The hyperfine ground state of a colour centre with 10 nuclei

A spin 1, S₁, has H = Σ A S₁·I (model values, MHz) with 6 × ¹³C (I = 1/2, A = 50), 1 × ¹³C (I = 1/2, A = 30), 2 × ¹³C (I = 1/2, A = −1) and 1 × ¹⁴N (I = 1, A = −60). Bound the lowest energy E₀.

Bounds are rounded outwards (lower ones down, upper ones up), term by term in the sums for δ. Errors come from the printed bounds.

E₀ is at least the sum of the minima of H's parts, and for spins a ≤ b a dot product lies between −a(b+1) and ab. Nucleus by nucleus, E₀ ≥ −6×50×(1/2)×(1 + 1) − 30×(1/2)×(1 + 1) − 2×1×1×(1/2) − 60×1×1 = −391.

Call the groups' total spins S₂ to S₅. A star of bonds has no sign problem, so by Perron–Frobenius the ground state has each at its largest size, K = 6×1/2 = 3 for S₂, 1/2 for S₃, 2×1/2 = 1 for S₄ and 1 for S₅. Lieb–Mattis gives its total spin, S = |3 + 1/2 − 1 − 1 − 1| = 1/2. The collinear state gives E₀ ≤ −1×(50×3 + 30×1/2 + 1×1 + 60×1) = −226, and group by group E₀ ≥ −50×1×(3 + 1) − 30×(1/2)×(1 + 1) − 1×1×1 − 60×1×1 = −291.

Slice the couplings into nested layers, each with one coupling to a sum of spins S(…):
  20 S₁·S₂ ≥ −20×1×(3 + 1) = −80
  30 S₁·S(2,3) ≥ −30×1×(7/2 + 1) = −135
  −S₁·S₄ ≥ −1×1×1 = −1
  −60 S₁·S₅ ≥ −60×1×1 = −60
So E₀ ≥ −276.

The negative couplings give at least −61, and the positive ones can be treated better. Split S₁ into 2 spins 1/2, and minimize each alone. For spin 1/2 and A > 0 the ground state has every group up and the central spin down, mixed with single flip-flops. Its energy is −ΣAK/2 − δ, where the secular equation reads δ = Σ A²K/(2ΣAK + 2δ − A). Here 2ΣAK = 330 and A²K = 50²×3 = 7500, 30²×1/2 = 450. The right side falls with δ, so upper and lower bounds alternate, starting from half the largest A:
  δ ≤ 25 gives δ ≥ 7500/330 + 450/350 ≥ 22.72 + 1.28 = 24
  δ ≥ 24 gives δ ≤ 7500/328 + 450/348 ≤ 22.87 + 1.3 = 24.17
So E₀ ≥ −61 − 2×(330/4 + 24.17) = −274.34.

From above, couple spins of sizes a and b to c (a ⊗ b → c), step by step. In a coupled state Sᵢ acts as gᵢS(X) (projection theorem), with g = 1 at first. Joining X to Y adds the energy G times the product S(X)·S(Y), where G = Σ A gᵢgⱼ over the bonds between them:
  Align S(1,4,5) to 3: g = 1/3, inner bonds −1×1 − 60×1 = −61.
  Align S(2,3) to 7/2: g = 1/7 for spin 1/2 and 6/7 for spin 3.
  S(1,4,5) with S(2,3), 3 ⊗ 7/2 → 1/2: product (0.75 − 12 − 15.75)/2 = −13.5, G = 50×(1/3)×(6/7) + 30×(1/7)×(1/3) = 110/7, energy −1485/7.
So E₀ ≤ −61 − 1485/7 = −1912/7, with S = 1/2.

Diagonalizing 53 states certifies −273.97 ≤ E₀ ≤ −273.96 MHz. Measured from the upper end, and relative to the 47.96 that it gains below the collinear state, the errors are 244% for nuclei, 36% for groups, 4.3% for layers, 0.79% for δ and 1.7% for the coupled state. At total Sᶻ = 1/2, ⟨Sᶻ⟩ ≈ −0.330 for S₁, 1.256 for S₂, 0.238 for S₃, −0.333 for S₄ and −0.332 for S₅, which add up to it apart from rounding.